Bounding an observable with 2-RDM conditions: 6 electrons in 7 orbitals of the molecule [NH2][Be][F] with its N–Be bond stretched to 2.10 Å

The molecule BeFH₂N (SMILES [NH2][Be][F]), with its N–Be bond stretched from 1.51 to 2.10 Å. It lies in the yz plane. Bond lengths in Å: Be–F 1.39. We keep 6 electrons in 7 delocalized RHF/6-31G orbitals, named by their main parts, and freeze the other 16. Filled in the mean field: 1 = σ(Be–F), 2 = σ(N–Be), 3 = px(N). Empty: 4 = py(Be), 5 = σ*(N–Be) − σ*(Be–F), 6 = px(Be), 7 = σ*(N–Be) + σ*(Be–F).

H = Σ h_pq E_pq + ½ Σ (pq|rs)(E_pq E_rs − δ_qr E_ps), where E_pq = a_p†a_q + b_p†b_q, and a and b annihilate up and down electrons. Our bounds are for this finite model, defined by these rounded integrals, with h_pq = h_qp, (pq|rs) = (qp|rs) = (rs|pq) and all others zero. Repulsion integrals under 3 were replaced by their mean field. All energies are in millihartree.
h11 = −3125, h22 = −2675, h33 = −2270, h44 = −1570, h55 = −1799, h66 = −1591, h77 = −1473, h12 = 11, h15 = −92, h17 = 109, h25 = −272, h27 = −175, h36 = 135, h57 = −210
(11|11) = 967, (11|22) = 209, (11|33) = 168, (11|44) = 367, (11|55) = 346, (11|66) = 360, (11|77) = 439, (22|22) = 636, (22|33) = 529, (22|44) = 282, (22|55) = 381, (22|66) = 295, (22|77) = 336, (33|33) = 601, (33|44) = 222, (33|55) = 315, (33|66) = 247, (33|77) = 271, (44|44) = 367, (44|55) = 330, (44|66) = 325, (44|77) = 323, (55|55) = 350, (55|66) = 331, (55|77) = 334, (66|66) = 358, (66|77) = 322, (77|77) = 352
(14|14) = 11, (15|15) = 33, (16|16) = 10, (17|17) = 61, (23|23) = 71, (24|24) = 13, (25|25) = 80, (26|26) = 13, (27|27) = 47, (35|35) = 12, (36|36) = 27, (37|37) = 7, (45|45) = 62, (46|46) = 18, (47|47) = 17, (56|56) = 61, (57|57) = 77, (67|67) = 17
(11|12) = −11, (11|15) = 119, (11|17) = −142, (11|25) = −38, (11|27) = −10, (11|36) = 26, (11|57) = −130, (22|15) = −8, (22|17) = 10, (22|25) = 125, (22|27) = 65, (22|36) = −53, (22|57) = 134, (33|15) = −6, (33|17) = 6, (33|25) = 119, (33|27) = 74, (33|36) = −86, (33|57) = 112, (44|25) = −35, (44|27) = −24, (44|36) = 18, (44|57) = −7, (55|25) = 16, (55|27) = 8, (55|36) = −3, (55|57) = 30, (66|25) = −26, (66|27) = −18, (66|36) = 18, (77|12) = −3, (77|15) = 19, (77|17) = −20, (77|27) = −3, (77|36) = 4
(12|15) = −3, (12|17) = 3, (14|24) = 3, (14|45) = −10, (15|17) = −43, (15|57) = −18, (16|26) = 3, (16|56) = −9, (17|27) = −4, (17|57) = 22, (23|26) = −3, (23|35) = 19, (23|37) = 13, (23|56) = −22, (23|67) = −10, (24|45) = −25, (24|47) = −3, (25|27) = 57, (25|36) = −35, (25|57) = 42, (26|35) = −8, (26|37) = −6, (26|56) = −21, (27|36) = −25, (27|57) = 17, (34|46) = 3, (35|37) = 8, (35|56) = 7, (35|67) = −3, (36|57) = −22, (45|47) = −6, (56|67) = −6

We want two-sided bounds on A = E75, the one-electron density matrix element between orbital 5 and orbital 7, in the lowest singlet. Which conditions matter for it? The variational 2-RDM (two-electron reduced density matrix) lower bound, or bootstrap, is a semidefinite program. Its unknowns are the one- and two-body moments (expectation values), and it minimizes ⟨H⟩ under conditions that the true state meets. The moments that it finds, the minimizer, need not be those of any state. They can be taken real, and averaged over spin rotations and the changes of orbitals' signs that leave H unchanged. We start with the sum rules ⟨N⟩ = 6, ⟨E_pq N⟩ = 6⟨E_pq⟩ and ⟨S²⟩ = 0, and with ⟨O†O⟩ ≥ 0 for every O that removes two electrons (the P condition), adds two (Q) or moves one (G). To bound A, we minimize ⟨A⟩ or ⟨−A⟩ instead, with the ceiling ⟨H⟩ ≤ −10477.53, which is just above the energy of multireference CISD (up to two electrons moved from 2220000, 2020200 or 2110110). We build several such CI states with the help of the exact eigenvector, and pick one with a small error. At each step we try further conditions, going on to larger ones, up to a limit, if none gains much. We shortlist them by their results, and from that list keep the cheapest that narrows the range at least three quarters as much as the best. Tables also give the gain in the energy bound.

For orbital 1, say, α1 = a1†a1, β1 = b1†b1, α1′ = 1 − α1, n1 = E11, m1 = 2 − n1, S1 is its spin, and z1, s1 and d1 project on zero, single and double occupation. A configuration lists the number of electrons in each orbital. We compare with a trial state, here the lowest singlet eigenvector, at −10477.555. Its main configurations, with their weights rounded down, are 2220000 97.5%, 2020200 0.55%, 2110110 0.52%, 2210010 0.44%, 2020101 0.38%, 2110011 0.16%. Numbers are computed in floating point unless they are called proved. Proved bounds are rounded outwards. Unproved energies and gains can be off by 1 in their last digit, as we round them so that they add up. Working uses the printed numbers, an expectation value given without working uses the unrounded moments, and a 0 may be a small number rounded.

The trial state has ⟨A⟩ = 0.01166. Adding λA to H, made Hermitian, would change its energy by λ⟨A⟩ − ½χλ² to second order, with χ = 0.0192 per hartree. So actual states with a small extra energy g can shift ⟨A⟩ by about √(2χg). P, Q and G bound the energy by −10478.525, which is g = 0.995 below the ceiling, and that suggests a range of ±0.00618. Diagonalizing H + λA for all λ shows that actual singlet states within that g shift it by −0.00552 and +0.00689 at most.

Step 1. The range is 0.00563 to 0.01852, a width of 0.01289. We always look at the end that is further from the trial state's value. Here that is the upper end, the minimizer of ⟨−A⟩. We show a few of the moments, rounded, in units of 10⁻⁵. We mostly pick ones that differ a lot from the trial state's, or that A or a test below depends on.
moment | meaning | trial state | minimizer
m2 | holes in σ(N–Be) | 2839 | 4160
n5 | electrons in orbital 5 | 2225 | 3277
z1 | σ(Be–F) empty | 99 | 111
S5·S7 | spin correlation of orbital 5 and orbital 7 | −336 | −516
E75 | an electron from orbital 5 to orbital 7 | 1166 | 1852
E72² | a pair from σ(N–Be) to orbital 7 | −5575 | −8327
E52E72 | electrons from σ(N–Be) to orbital 5 and from σ(N–Be) to orbital 7 | −8616 | −10973
Against the trial state, the minimizer changes the terms of H that move no electrons by +11.83. Among the others, it saves most on moving two electrons from σ(N–Be) to orbitals 5 and 7 (−2.69), then an electron from orbital 5 to orbital 7 (−2.06), then a pair from σ(N–Be) to orbital 5 (−2.01).
With K = n4 + n5 + n6 + n7 electrons excited, ⟨K(K − 1)⟩/⟨K⟩ would be 1 for double excitations alone. It is 0.92 in the trial state and 1.14 in the minimizer, whose excitations come in larger bunches.

In the first two steps we search separately for broken equations ⟨[H, E_pq]⟩ = 0, and may reserve a numbered test for one of them, even if other kinds of test promise more. To find the other numbered tests, we scan thousands of simple inequalities at the minimizer, and pick a few that it breaks, favouring short ones with a large estimated gain. For contrast, we sometimes add one that it meets.

(1) An eigenstate's energy doesn't change to first order when orbital 7 is rotated into orbital 5, so ⟨[H, E57]⟩ = 0. We write out the commutator's largest terms, with the moments as plain numbers, and add the others last.
⟨[H, E57]⟩ = ⟨−57 E52² − 344 E75 + 105.5 m2n5 + 57 E72² + 25 E52E63 + 33 E52E72 − 35 E72E63 + …⟩ = −57(−0.17078) − 344(0.01852) + 105.5(0.05212) + 57(−0.08327) + 25(0.15657) + 33(−0.10973) − 35(0.08683) + (−3.823) ≈ −2.453, which is impossible.

(2) X = α5 + α7 − α1′ takes integer values, so X(X − 1) ≥ 0.
⟨½X(X − 1)⟩ = ⟨α1′ − α1′α5 − α1′α7 + α5α7⟩ = 112 − 78 − 90 + 20 = −36, which is impossible. The trial state gives 2.7.

(3) The spin of σ(Be–F) can't pair fully with σ(N–Be) and px(N) at once. They have spin j ≤ 1, and its product with a spin ½ is at least −(j + 1)/2. So S1·(S2 + S3) ≥ −s1.
⟨s1 + S1·S2 + S1·S3⟩ = 3 + (−3) + (−13) = −13, which is impossible. The trial state gives 3.1.

Erdahl's T2 condition is ⟨O†O + OO†⟩ ≥ 0 for any sum O of products of a creator followed by two annihilators. The three-body terms cancel. Braces limit O to some orbitals. Three sets in braces give the orbitals for each of O's three factors. Doublet or quartet limits O to that spin. We can ask that a few orbitals have a positive reduced density matrix, with only the electron numbers and spins that the other orbitals can complete. Its higher moments are new unknowns, shared with any other condition on those orbitals. A triangle inequality says that the probabilities of an occupation pattern on three spin orbitals and of its opposite have a nonnegative sum. The Brillouin conditions are ⟨[H, E_pq]⟩ = 0, which holds in any eigenstate.
A condition's cost is its number of Lagrange multipliers: one for an equation or inequality, and r(r + 1)/2 for each spin block with r rows, which makes 3724 for P, Q and G.
To search for good orbitals for a type of condition, we estimate the gains of many choices for the end that we look at, solve with up to three of the most promising, and list the best for that end. Other candidates may just take the orbitals of a numbered test. In all we solve with 16 conditions, and list 10. From a long list like this one we also drop some at random, but never the best of all for that end.
condition | cost | energy gain | least ⟨A⟩ | greatest ⟨A⟩ | width
(1) alone | 1 | 0.000 | 0.00593 | 0.01804 | 0.01211
(2) alone | 1 | 0.057 | 0.00586 | 0.01829 | 0.01243
(3) alone | 1 | 0.002 | 0.00563 | 0.01850 | 0.01287
Brillouin conditions | 21 | 0.000 | 0.00595 | 0.01800 | 0.01205
(2) for every choice of orbitals | 35 | 0.059 | 0.00586 | 0.01829 | 0.01243
quartet T2 on {3,5,7} | 45 | 0.046 | 0.00572 | 0.01826 | 0.01254
(3) for every choice of orbitals | 105 | 0.023 | 0.00569 | 0.01843 | 0.01274
density matrices of {2,5,7}, {3,5,7} and {5,6,7} | 315 | 0.112 | 0.00601 | 0.01801 | 0.01200
T2 on {1,2,3,5}†{1}{5,6,7} | 378 | 0.228 | 0.00637 | 0.01753 | 0.01116
all triangle inequalities | 728 | 0.071 | 0.00588 | 0.01823 | 0.01235
The Brillouin conditions close 0% of the energy gap, and 7% of the range. We keep T2 on {1,2,3,5}†{1}{5,6,7}.

Step 2. We look at the upper end, the minimizer of ⟨−A⟩.
moment | meaning | trial state | minimizer
d4 | py(Be) doubly occupied | 6 | 16
m2 | holes in σ(N–Be) | 2839 | 4020
m1n6 | holes in σ(Be–F) times electrons in px(Be) | 9 | 386
E75 | an electron from orbital 5 to orbital 7 | 1166 | 1753
E52E72 | electrons from σ(N–Be) to orbital 5 and from σ(N–Be) to orbital 7 | −8616 | −10707
⟨K(K − 1)⟩/⟨K⟩ is 1.12, against 0.92 in the trial state.

(4) An orbital that is empty or doubly occupied acts as a spin ½ (Anderson's pseudospin), which adding a pair flips. W = ¼[(n1 − 1)(n3 − 1) + (E13² + E31²)] is a product of the pseudospins of σ(Be–F) and px(N). It is ¼ or −¾ if neither is singly occupied, and otherwise 0. So W ≤ ¼(1 − s3).
⟨¼(1 − s3) − W⟩ = ⟨¼ m1 + ½ z3 − ¼ m1m3 − ½ E31²⟩ = ¼(215) + ½(222) − ¼(363) − ½(38) = 55, so it holds. The trial state gives 120.

(5) W = S3·S4 − S4·S5 vanishes unless py(Be) has an unpaired electron. If only orbital 3 has one too, W ≥ −¾, and if only 5 has, W ≥ −¼. If both have, W is 0 in the quartet and ±½√3 in the doublets. So, rounding down, W ≥ −⅞ s4.
⟨⅞ s4 + S3·S4 − S4·S5⟩ = ⅞(2) + (−10) − 5 = −13.25, which is impossible. The trial state gives 0.

T1 is like T2, but for products of three annihilators.
(6) This tests the amplitude for moving an electron from orbital 5 to orbital 7 with the T1 operators u = a1a6b7, v = a1b5a6 and w = a1b2a6, writing (u,v) for ⟨u†v + vu†⟩.
(u,u) = ⟨α1α6β7 + α1′α6′β7′⟩ = ⟨α1′ − α1′α6 − α1′β7 + α6β7⟩ = 108 − 97 − 72 + 139 = 78
(v,v) = ⟨α1β5α6 + α1′β5′α6′⟩ = ⟨α1′ − α1′β5 − α1′α6 + β5α6⟩ = 108 − 53 − 97 + 275 = 233
(w,w) = ⟨α1β2α6 + α1′β2′α6′⟩ = ⟨α6 + α1′β2′ − α1′α6 − β2′α6⟩ = 870 + 41 − 97 − 316 = 498
(u,v) = ⟨b7†b5α1′ − b7†b5α6⟩ = −38 − 103 = −141
(u,w) = ⟨b7†b2α1′ − b7†b2α6⟩ = 20 − 135 = −115
(v,w) = ⟨−b5†b2α1′ + b5†b2α6⟩ = −26 + 315 = 289
For O = 5u + 4v − w, (O,O) = 25(78) + 16(233) + 498 + 40(−141) − 10(−115) − 8(289) = −626, which is impossible. The trial state gives 224.

T2′ extends T2 by letting each of its two squares add its own single annihilators, on any of the same orbitals, to O.
We solve with 25 conditions, and list 10.
condition | cost | energy gain | least ⟨A⟩ | greatest ⟨A⟩ | width
(6) with any coefficients | 6 | 0.029 | 0.00647 | 0.01743 | 0.01096
Brillouin conditions | 21 | 0.002 | 0.00665 | 0.01710 | 0.01045
T2′ on {3,6}†{1}{3,6} | 115 | 0.033 | 0.00651 | 0.01745 | 0.01094
(5) for every choice of orbitals | 210 | 0.008 | 0.00639 | 0.01749 | 0.01110
quartet T2 on {2,3,5,7} | 300 | 0.066 | 0.00664 | 0.01725 | 0.01061
T2′ on {1,5,7} | 606 | 0.042 | 0.00647 | 0.01736 | 0.01089
doublet T1 on {2,3,6}{2,5,7}{3,5,6,7} | 666 | 0.188 | 0.00719 | 0.01685 | 0.00966
T1 on {2,3,5,6,7} | 875 | 0.209 | 0.00730 | 0.01675 | 0.00945
doublet T1 on {2,6,7}{1,3,5,6,7}{2,3,5,6,7} | 1770 | 0.250 | 0.00741 | 0.01651 | 0.00910
T2′ on {2,5,7}†{2,3}{2,5,6,7} | 1771 | 0.172 | 0.00706 | 0.01686 | 0.00980
We keep T1 on {2,3,5,6,7}.

Step 3. We look at the upper end, the minimizer of ⟨−A⟩.
moment | meaning | trial state | minimizer
m2 | holes in σ(N–Be) | 2839 | 3869
n5 | electrons in orbital 5 | 2225 | 2966
m1n6 | holes in σ(Be–F) times electrons in px(Be) | 9 | 279
E75 | an electron from orbital 5 to orbital 7 | 1166 | 1675
E52E72 | electrons from σ(N–Be) to orbital 5 and from σ(N–Be) to orbital 7 | −8616 | −10382
⟨K(K − 1)⟩/⟨K⟩ is 1.08, against 0.92 in the trial state.

(7) This tests the amplitude for moving an electron from orbital 5 to orbital 7 with the T1 operators u = a1a6b7, v = a1b5a6 and w = a1a5b6.
(u,u) = ⟨α1α6β7 + α1′α6′β7′⟩ = ⟨α1′ − α1′α6 − α1′β7 + α6β7⟩ = 104 − 70 − 70 + 111 = 75
(v,v) = ⟨α1β5α6 + α1′β5′α6′⟩ = ⟨α1′ − α1′β5 − α1′α6 + β5α6⟩ = 104 − 60 − 70 + 260 = 234
(w,w) = ⟨α1α5β6 + α1′α5′β6′⟩ = ⟨α1′ − α1′α5 − α1′β6 + α5β6⟩ = 104 − 61 − 69 + 260 = 234
(u,v) = ⟨b7†b5α1′ − b7†b5α6⟩ = −33 − 109 = −142
(u,w) = ⟨a6†b7†b6a5⟩ = 76
(v,w) = ⟨−a5†b6†b5a6⟩ = −104
For O = 11u + 6v − w, (O,O) = 121(75) + 36(234) + 234 + 132(−142) − 22(76) − 12(−104) = −1435, which is impossible. The trial state gives 1043.

Three-positivity is ⟨O†O⟩ ≥ 0 for every O with terms of degree one and three, with the three-body moments as new unknowns.
We solve with 10 conditions, and list 7.
condition | cost | energy gain | least ⟨A⟩ | greatest ⟨A⟩ | width
(7) with any coefficients | 6 | 0.016 | 0.00733 | 0.01665 | 0.00932
Brillouin conditions | 21 | 0.004 | 0.00754 | 0.01637 | 0.00883
T1 on {1,5,6,7} | 220 | 0.037 | 0.00740 | 0.01654 | 0.00914
T2′ on {2,5,7}†{1}{1,5,7} | 297 | 0.032 | 0.00738 | 0.01658 | 0.00920
T1 on {1,2}{3,5,6,7}{3,5,6,7} | 606 | 0.059 | 0.00748 | 0.01641 | 0.00893
density matrix of {1,3,5,7} | 902 | 0.211 | 0.00827 | 0.01570 | 0.00743
three-positivity on {1,5,7} | 1094 | 0.068 | 0.00755 | 0.01642 | 0.00887
We keep the density matrix of {1,3,5,7}.

Step 4. We look at the upper end, the minimizer of ⟨−A⟩.
moment | meaning | trial state | minimizer
d4 | py(Be) doubly occupied | 6 | 17
m2 | holes in σ(N–Be) | 2839 | 3661
n5 | electrons in orbital 5 | 2225 | 2796
E75 | an electron from orbital 5 to orbital 7 | 1166 | 1570
E52E72 | electrons from σ(N–Be) to orbital 5 and from σ(N–Be) to orbital 7 | −8616 | −10065

(8) W = S3·S4 − S4·S6 vanishes unless py(Be) has an unpaired electron. If only orbital 3 has one too, W ≥ −¾, and if only 6 has, W ≥ −¼. If both have, W is 0 in the quartet and ±½√3 in the doublets. So, rounding down, W ≥ −⅞ s4.
⟨⅞ s4 + S3·S4 − S4·S6⟩ = ⅞(0) + (−6) − 5 = −11, which is impossible. The trial state gives 0.

(9) The spin of px(Be) can couple to py(Be) only while that holds one electron, and S4·S6 is −¾ in a singlet and ¼ in a triplet. So S4·S6 ≤ ¼ s4.
⟨¼ s4 − S4·S6⟩ = ¼(0) − 5 = −5, which is impossible. The trial state gives 0.

We solve with 28 conditions, and list 10.
condition | cost | energy gain | least ⟨A⟩ | greatest ⟨A⟩ | width
(9) alone | 1 | 0.008 | 0.00832 | 0.01565 | 0.00733
Brillouin conditions | 21 | 0.005 | 0.00849 | 0.01544 | 0.00695
(9) for every choice of orbitals | 42 | 0.009 | 0.00833 | 0.01564 | 0.00731
density matrix of {3,4,6} | 105 | 0.012 | 0.00834 | 0.01564 | 0.00730
T1 on {1,2,5,6,7} | 875 | 0.026 | 0.00841 | 0.01555 | 0.00714
density matrices of {1,2,5,7} and {2,3,4,6} | 1804 | 0.133 | 0.00907 | 0.01487 | 0.00580
quartet T2 on {2,5,6,7}†{1,3,5,6,7}{2,3,5,6,7} | 1830 | 0.075 | 0.00872 | 0.01526 | 0.00654
T1 on {1,2,3,5,6,7} | 2695 | 0.059 | 0.00861 | 0.01535 | 0.00674
all of T1 | 6958 | 0.108 | 0.00891 | 0.01505 | 0.00614
T2 on {2,3,5,6,7} | 9150 | 0.108 | 0.00879 | 0.01488 | 0.00609
We keep the density matrices of {1,2,5,7} and {2,3,4,6}.

Step 5. We look at the upper end, the minimizer of ⟨−A⟩.
moment | meaning | trial state | minimizer
m2 | holes in σ(N–Be) | 2839 | 3477
n5 | electrons in orbital 5 | 2225 | 2666
E75 | an electron from orbital 5 to orbital 7 | 1166 | 1487
E52² | a pair from σ(N–Be) to orbital 5 | −14569 | −16018
E52E72 | electrons from σ(N–Be) to orbital 5 and from σ(N–Be) to orbital 7 | −8616 | −9793

We solve with 20 conditions, and list 10.
condition | cost | energy gain | least ⟨A⟩ | greatest ⟨A⟩ | width
Brillouin conditions | 21 | 0.001 | 0.00923 | 0.01469 | 0.00546
quartet T2 on {2,3,5,6} | 300 | 0.002 | 0.00908 | 0.01485 | 0.00577
density matrix of {2,3,5,6} | 902 | 0.024 | 0.00919 | 0.01463 | 0.00544
T2′ on {2,3,5,6,7}†{2,3,6}{2,3,6} | 1660 | 0.024 | 0.00920 | 0.01467 | 0.00547
T2 on {2,3,5,6} | 2380 | 0.002 | 0.00908 | 0.01485 | 0.00577
T1 on {1,2,3,5,6,7} | 2695 | 0.014 | 0.00916 | 0.01476 | 0.00560
T2 on {2,3,5,6,7}†{2,3,6}{2,5,6,7} | 6085 | 0.053 | 0.00932 | 0.01431 | 0.00499
T2 on {2,3,5,6,7}†{2,3,6}{2,3,5,6,7} | 6600 | 0.056 | 0.00934 | 0.01428 | 0.00494
all of T1 | 6958 | 0.017 | 0.00918 | 0.01473 | 0.00555
T2′ on {2,3,5,6,7} | 10455 | 0.125 | 0.00987 | 0.01357 | 0.00370
We keep T2′ on {2,3,5,6,7}.

For comparison, we add whole conditions to P, Q and G in place of ours.
condition | cost | energy gap | width | width with the Brillouin conditions too
all of T1 | 6958 | 0.342 | 0.00763 | 0.00717
all of T2′ | 74781 | 0.015 | 0.00249 | 0.00235

For the conditions that we kept, the Lagrange multipliers write A and −A as constants plus terms with nonnegative expectation values (sum-of-squares certificates, too long to print). Rounding them and the trial state, checking in exact arithmetic and rounding the result outwards proves 0.00987 ≤ ⟨A⟩ ≤ 0.01358.